Vibrational levels v = 0 to 6 of ²⁰⁹Bi²H⁺

The ²Π state of ²⁰⁹Bi²H⁺, not rotating and with electron spin ignored, is modelled in cm⁻¹ on the whole line by

H = −16.56 d²/dx² + V, V = 26300y² + 600y³ − 100y⁴ − 1200y⁵ + 500y⁶, y = 1 − e⁻ˣ < 1.

Here x = 1.4(r − 1.796) for a bond length r in Å, and the reduced mass 1.9949 u gives the kinetic coefficient K = 16.56. V was fitted to CCSD(T)/def2-TZVPP energies from 1.43 to 2.55 Å (rms error 9 cm⁻¹ about its unrounded minimum) and made to keep a single well outside that range; the rounded numbers define H.

Enclose the eigenvalues E₀ < … < E₆. Could a single Morse curve have these 7 levels? All claims are about this model, not about experiment.

Bounds, including derived ones and any figure marked "at least", are rounded outwards (lower ones down, upper ones up). Unless stated otherwise, widths and differences come from the printed numbers.

A lower bound on E₆ from a trial function needs one on E₇ first. The Morse curve M = 26100y² lies under V, since V − M ≈ 200y² + 600y³ − 100y⁴ − 1200y⁵ + 500y⁶ is never negative for y ≤ 1 (Sturm's theorem). Its levels, 1314.863(v + ½) − 16.56(v + ½)², are lower bounds by the min–max principle: E₀ ≥ 653.2, E₁ ≥ 1935.0, E₂ ≥ 3183.6, E₃ ≥ 4399.1, E₄ ≥ 5581.5, E₅ ≥ 6730.8, E₆ ≥ 7846.9 and E₇ ≥ 8929.9.

As trial functions take φ_v = exp(−(39.424 − v)x − 39.88e⁻ˣ) L_v^(78.848 − 2v)(79.76e⁻ˣ), with L a Laguerre polynomial. They are the eigenfunctions of a Morse curve close to 26337(y + 0.0011)², and their mean energies ε and variances σ² are rational. Kato's inequalities, ε − σ²/(β − ε) ≤ E_v ≤ ε + σ²/(ε − α) for E_(v−1) ≤ α < ε < β ≤ E_(v+1), pass each level's best bound so far to its neighbour. Going down, the first step is 7891.9947 − 47.21/(8929.9 − 7891.9947) for E₆. Going up from E₀ ≤ 655.891, the first step is 1943.5274 + 39.14/1287.6364 for E₁.

v | ε | σ² | lower | upper
0 | 655.8906 | 21.52 | 655.873 | 655.891
1 | 1943.5274 | 39.14 | 1943.496 | 1943.558
2 | 3198.7262 | 29.56 | 3198.702 | 3198.750
3 | 4421.3210 | 22.26 | 4421.302 | 4421.340
4 | 5611.1574 | 24.29 | 5611.136 | 5611.178
5 | 6768.0926 | 33.51 | 6768.062 | 6768.122
6 | 7891.9947 | 47.21 | 7891.949 | 7892.037

Lehmann's method uses all functions at once: if (H − λ)(H − 8929.9) is negative on a j-dimensional space, at least j levels lie between λ and 8929.9, and as at most 7 lie below that, E_(7−j) > λ. Take exp(−(33.424 + k)x − 39.88e⁻ˣ) for k = 0, …, N − 1, which span φ₀ to φ₆ at N = 7. With Ritz values from above, the widths for some of the levels, in parts per million of the fundamental (1288 cm⁻¹), are as follows. The first row is the table above, and the others are taken before rounding. Only the first row's time includes optimizing the exponents.

functions | E₀ | E₁ | E₃ | E₄ | E₅ | E₆ | time
one each | 14 | 48 | 30 | 33 | 47 | 68 | 800 ms
N = 7 | 0.0027 | 0.023 | 1.8 | 4.2 | 7.8 | 25 | 9 ms
N = 11 | <0.001 | <0.001 | <0.001 | 0.0069 | 0.14 | 6.0 | 10 ms
N = 15 | <0.001 | <0.001 | <0.001 | <0.001 | <0.001 | <0.001 | 20 ms

Combining the same 7 functions divides the width by 5200 for E₀, and by 2.7 for E₆. For v = 1, 2 and 3, ε is provably below E_v (by up to 0.0038), so the mean alone would have been a false upper bound. The best of these enclosures for ²⁰⁹Bi²H⁺, rounded outwards, are:

v | E_v | E_v − 2E_(v−1) + E_(v−2)
0 | [655.8754, 655.8755] | –
1 | [1943.5298, 1943.5299] | –
2 | [3198.7300, 3198.7301] | [−32.4544, −32.4540]
3 | [4421.3212, 4421.3213] | [−32.6092, −32.6088]
4 | [5611.1548, 5611.1549] | [−32.7578, −32.7574]
5 | [6768.0896, 6768.0897] | [−32.8990, −32.8986]
6 | [7891.9929, 7891.9930] | [−33.0317, −33.0313]

A Morse spectrum has equal second differences, so these levels are not one. Extrapolating it from the lowest three gives 15E₂ − 24E₁ + 10E₀ for v = 6. That lies in [7894.9864, 7894.9913], and is too high by at least 2.9 cm⁻¹.

Gaps and ratios use the printed bounds unless stated. Intermediate decimals and uncertified values are each rounded from full precision.